Bazley against Temple for masses 3/2, 1 and 20 and charges −1, −1 and 4

In the 3D continuum (ħ = 1), three particles with masses 3/2, 1 and 20 and charges −1, −1 and 4 have
H = p₁²/3 + p₂²/2 + p₃²/40 + 1/r₁₂ − 4/r₁₃ − 4/r₂₃.
E is the bottom of the spectrum at zero total momentum.

Final and intermediate bounds are rounded outwards (lower ones down, upper ones up), with the masses around a fixed centre rounded up. Gaps come from the printed bounds.

1. Bazley's projection. Since p₃² = (p₁ + p₂)² = p₁²/3 − p₂²/2 + (3/2)((2/3)p₁ + p₂)², the kinetic energy is at least that of masses 1.47 and 1.03 around a fixed centre. Without 1/r₁₂ the ground state is exp(−5.88r₁₃ − 4.12r₂₃), at −11.76 − 8.24 = −20, and the next level is 6.18 higher. That alone gives E ≥ −20. The bare ground state has ⟨r₁₂⟩ = 3/11.76 + 3/8.24 − (3·5.88² + 7·5.88·4.12 + 3·4.12²)/(2·10³) ≤ 0.4571, so by Cauchy–Schwarz 1/r₁₂ is at least 1/0.4571 times its projector. That lifts this one state and leaves the next level where it is.
E ≥ −20 + min(1/0.4571, 6.18) ≥ −17.813. It also shows that H's second level is at least −13.82.

2. Unscreened exponents. For ψ = exp(−5.58r₁₃ − 3.81r₂₃),
Hψ/ψ = −18.7781625 − 0.001/r₁₃ + 0.0005/r₂₃ + 1/r₁₂ − 1.06299·cos θ, with θ the angle at 3.
1/r₁₃ has mean and standard deviation 5.58, and 1/r₂₃ has 3.81; cos θ has mean 0 and variance 1/3. These are independent. Particle 2's cloud has the potential 1/r − (3.81 + 1/r)e^(−7.62r), and ⟨1/r₁₂²⟩ = ∫k dk/((1 + k²/124.5456)(1 + k²/58.0644))².
⟨1/r₁₂⟩ = 5.58·3.81·(5.58² + 3·5.58·3.81 + 3.81²)/9.39³ ≈ 2.81000
⟨1/r₁₂²⟩ = 2·21.2598²·45.6525/16.6203² − 8·21.2598⁴·ln(5.58/3.81)/16.6203³ ≈ 13.5720, so Var(1/r₁₂) ≈ 5.6759
⟨1/(r₁₂r₁₃)⟩ = 5.58²·3.81·13.2/9.39² ≈ 17.7597, so their covariance is about 2.0799
⟨1/(r₁₂r₂₃)⟩ = 3.81²·5.58·14.97/9.39² ≈ 13.7523, so their covariance is about 3.0462
⟨cos θ/r₁₂⟩ = 21.2598²/9.39³ ≈ 0.54591
H's mean is −18.7781625 − 0.001·5.58 + 0.0005·3.81 + 2.81000, between −15.972 and −15.971, so E ≤ −15.971. Its variance, about (0.001·5.58)² + (0.0005·3.81)² + 1.06299²/3 + 5.6759 − 0.002·2.0799 + 0.001·3.0462 − 2.12598·0.54591, is at most 4.891.
Temple's inequality, mean − variance/(second level − mean), gives E ≥ −15.972 − 4.891/(15.971 − 13.82) ≥ −18.246.

3. Screened exponents. For ψ = exp(−5.4r₁₃ − 3.3r₂₃),
Hψ/ψ = −16.16625 − 0.13/r₁₃ − 0.535/r₂₃ + 1/r₁₂ − 0.891·cos θ.
1/r₁₃ has mean and standard deviation 5.4, and 1/r₂₃ has 3.3.
⟨1/r₁₂⟩ = 5.4·3.3·(5.4² + 3·5.4·3.3 + 3.3²)/8.7³ ≈ 2.530510
⟨1/r₁₂²⟩ = 2·17.82²·40.05/18.27² − 8·17.82⁴·ln(5.4/3.3)/18.27³ ≈ 11.05635, so Var(1/r₁₂) ≈ 4.6529
⟨1/(r₁₂r₁₃)⟩ = 5.4²·3.3·12/8.7² ≈ 15.25612, so their covariance is about 1.5914
⟨1/(r₁₂r₂₃)⟩ = 3.3²·5.4·14.1/8.7² ≈ 10.95474, so their covariance is about 2.6041
⟨cos θ/r₁₂⟩ = 17.82²/8.7³ ≈ 0.48223
H's mean is −16.16625 − 0.13·5.4 − 0.535·3.3 + 2.530510, between −16.104 and −16.103, so E ≤ −16.103. Its variance, about (0.13·5.4)² + (0.535·3.3)² + 0.891²/3 + 4.6529 − 0.26·1.5914 − 1.07·2.6041 − 1.782·0.48223, is at most 4.468.
Temple's inequality gives E ≥ −16.104 − 4.468/(16.103 − 13.82) ≥ −18.062.

4. Retuned exponents, aimed at Temple's bound. For ψ = exp(−5.5r₁₃ − 3.55r₂₃),
Hψ/ψ = −837883/48000 − 7/(120r₁₃) − 0.2725/r₂₃ + 1/r₁₂ − 0.97625·cos θ.
1/r₁₃ has mean and standard deviation 5.5, and 1/r₂₃ has 3.55.
⟨1/r₁₂⟩ = 5.5·3.55·(5.5² + 3·5.5·3.55 + 3.55²)/9.05³ ≈ 2.67178
⟨1/r₁₂²⟩ = 2·19.525²·42.8525/17.6475² − 8·19.525⁴·ln(5.5/3.55)/17.6475³ ≈ 12.2963, so Var(1/r₁₂) ≈ 5.1579
⟨1/(r₁₂r₁₃)⟩ = 5.5²·3.55·12.6/9.05² ≈ 16.5206, so their covariance is about 1.8258
⟨1/(r₁₂r₂₃)⟩ = 3.55²·5.5·14.55/9.05² ≈ 12.3136, so their covariance is about 2.8288
⟨cos θ/r₁₂⟩ = 19.525²/9.05³ ≈ 0.51432
H's mean is −837883/48000 − (7/120)·5.5 − 0.2725·3.55 + 2.67178, between −16.073 and −16.072, so E ≤ −16.072. Its variance, about ((7/120)·5.5)² + (0.2725·3.55)² + 0.97625²/3 + 5.1579 − (7/60)·1.8258 − 0.545·2.8288 − 1.9525·0.51432, is at most 3.756.
Temple's inequality gives E ≥ −16.073 − 3.756/(16.072 − 13.82) ≥ −17.741.

Result: −17.741 ≤ E ≤ −16.103. Relative to the trial state's total binding, 16.103, the gaps are 24.2% (no repulsion), 10.6% (Bazley), 13.3% (Temple, unscreened exponents), 12.2% (Temple, screened exponents) and 10.2% (Temple, retuned exponents). A large basis gives −16.145 (uncertified), 1.596 above the lower bound and 0.042 below the upper. By Eckart's inequality, the ground state's weight in exp(−5.4r₁₃ − 3.3r₂₃) is at least (16.103 − 13.82)/(17.741 − 13.82) ≥ 0.58.

Second case. Three particles with masses 3/2, 1 and 20 and charges −1/2, −1 and 4 have
H = p₁²/3 + p₂²/2 + p₃²/40 + 1/(2r₁₂) − 2/r₁₃ − 4/r₂₃.

1. Bazley's projection. Since p₃² = (p₁ + p₂)² = −p₁²/2 + p₂²/3 + (2/3)((3/2)p₁ + p₂)², the kinetic energy is at least that of masses 1.56 and 0.984 around a fixed centre. Without 1/(2r₁₂) the ground state is exp(−3.12r₁₃ − 3.936r₂₃), at −3.12 − 7.872 = −10.992, and the next level is 2.34 higher. That alone gives E ≥ −10.992. The bare ground state has ⟨r₁₂⟩ = 3/6.24 + 3/7.872 − (3·3.12² + 7·3.12·3.936 + 3·3.936²)/(2·7.056³) ≤ 0.6319, so by Cauchy–Schwarz 1/(2r₁₂) is at least (1/2)/0.6319 times its projector.
E ≥ −10.992 + min((1/2)/0.6319, 2.34) ≥ −10.201. It also shows that H's second level is at least −8.652.

2. Unscreened exponents. For ψ = exp(−2.79r₁₃ − 3.81r₂₃),
Hψ/ψ = −10.410255 − 0.0005/r₁₃ + 0.0005/r₂₃ + 1/(2r₁₂) − 0.531495·cos θ, with θ the angle at 3.
1/r₁₃ has mean and standard deviation 2.79, and 1/r₂₃ has 3.81; cos θ has mean 0 and variance 1/3. These are independent. Particle 2's cloud has the potential 1/r − (3.81 + 1/r)e^(−7.62r), and ⟨1/r₁₂²⟩ = ∫k dk/((1 + k²/31.1364)(1 + k²/58.0644))².
⟨1/r₁₂⟩ = 2.79·3.81·(2.79² + 3·2.79·3.81 + 3.81²)/6.6³ ≈ 2.003622
⟨1/r₁₂²⟩ = 2·10.6299²·22.3002/6.732² − 8·10.6299⁴·ln(3.81/2.79)/6.732³ ≈ 6.884185, so Var(1/r₁₂) ≈ 2.8697
⟨1/(r₁₂r₁₃)⟩ = 2.79²·3.81·10.41/6.6² ≈ 7.087552, so their covariance is about 1.4974
⟨1/(r₁₂r₂₃)⟩ = 3.81²·2.79·9.39/6.6² ≈ 8.730354, so their covariance is about 1.0966
⟨cos θ/r₁₂⟩ = 10.6299²/6.6³ ≈ 0.39303
H's mean is −10.410255 − 0.0005·2.79 + 0.0005·3.81 + (1/2)·2.003622, between −9.408 and −9.407, so E ≤ −9.407. Its variance, about (0.0005·2.79)² + (0.0005·3.81)² + 0.531495²/3 + (1/4)·2.8697 − 0.0005·1.4974 + 0.0005·1.0966 − 0.531495·0.39303, is at most 0.6025.
Temple's inequality, mean − variance/(second level − mean), gives E ≥ −9.408 − 0.6025/(9.407 − 8.652) ≥ −10.207.

3. Screened exponents. For ψ = exp(−2.5r₁₃ − 3.7r₂₃),
Hψ/ψ = −56561/6000 − 5/(24r₁₃) − 0.115/r₂₃ + 1/(2r₁₂) − 0.4625·cos θ.
1/r₁₃ has mean and standard deviation 2.5, and 1/r₂₃ has 3.7.
⟨1/r₁₂⟩ = 2.5·3.7·(2.5² + 3·2.5·3.7 + 3.7²)/6.2³ ≈ 1.850947
⟨1/r₁₂²⟩ = 2·9.25²·19.94/7.44² − 8·9.25⁴·ln(3.7/2.5)/7.44³ ≈ 5.890945, so Var(1/r₁₂) ≈ 2.4649
⟨1/(r₁₂r₁₃)⟩ = 2.5²·3.7·9.9/6.2² ≈ 5.955710, so their covariance is about 1.3283
⟨1/(r₁₂r₂₃)⟩ = 3.7²·2.5·8.7/6.2² ≈ 7.746033, so their covariance is about 0.89753
⟨cos θ/r₁₂⟩ = 9.25²/6.2³ ≈ 0.35901
H's mean is −56561/6000 − (5/24)·2.5 − 0.115·3.7 + (1/2)·1.850947, between −9.448 and −9.447, so E ≤ −9.447. Its variance, about ((5/24)·2.5)² + (0.115·3.7)² + 0.4625²/3 + (1/4)·2.4649 − (5/24)·1.3283 − 0.115·0.89753 − 0.4625·0.35901, is at most 0.5939.
Temple's inequality gives E ≥ −9.448 − 0.5939/(9.447 − 8.652) ≥ −10.196.

4. Retuned exponents, aimed at Temple's bound. For ψ = exp(−2.6r₁₃ − 3.78r₂₃),
Hψ/ψ = −2977123/300000 − 41/(300r₁₃) − 0.031/r₂₃ + 1/(2r₁₂) − 0.4914·cos θ.
1/r₁₃ has mean and standard deviation 2.6, and 1/r₂₃ has 3.78.
⟨1/r₁₂⟩ = 2.6·3.78·(2.6² + 3·2.6·3.78 + 3.78²)/6.38³ ≈ 1.912375
⟨1/r₁₂²⟩ = 2·9.828²·21.0484/7.5284² − 8·9.828⁴·ln(3.78/2.6)/7.5284³ ≈ 6.284366, so Var(1/r₁₂) ≈ 2.6272
⟨1/(r₁₂r₁₃)⟩ = 2.6²·3.78·10.16/6.38² ≈ 6.378093, so their covariance is about 1.4059
⟨1/(r₁₂r₂₃)⟩ = 3.78²·2.6·8.98/6.38² ≈ 8.195811, so their covariance is about 0.96703
⟨cos θ/r₁₂⟩ = 9.828²/6.38³ ≈ 0.37194
H's mean is −2977123/300000 − (41/300)·2.6 − 0.031·3.78 + (1/2)·1.912375, between −9.441 and −9.440, so E ≤ −9.440. Its variance, about ((41/300)·2.6)² + (0.031·3.78)² + 0.4914²/3 + (1/4)·2.6272 − (41/300)·1.4059 − 0.031·0.96703 − 0.4914·0.37194, is at most 0.4724.
Temple's inequality gives E ≥ −9.441 − 0.4724/(9.440 − 8.652) ≥ −10.041.

Result: −10.041 ≤ E ≤ −9.447. Relative to the trial state's total binding, 9.447, the gaps are 16.4% (no repulsion), 8.0% (Bazley), 8.0% (Temple, unscreened exponents), 7.9% (Temple, screened exponents) and 6.3% (Temple, retuned exponents). A large basis gives −9.459 (uncertified). By Eckart's inequality, the ground state's weight in exp(−2.5r₁₃ − 3.7r₂₃) is at least (9.447 − 8.652)/(10.041 − 8.652) ≥ 0.57.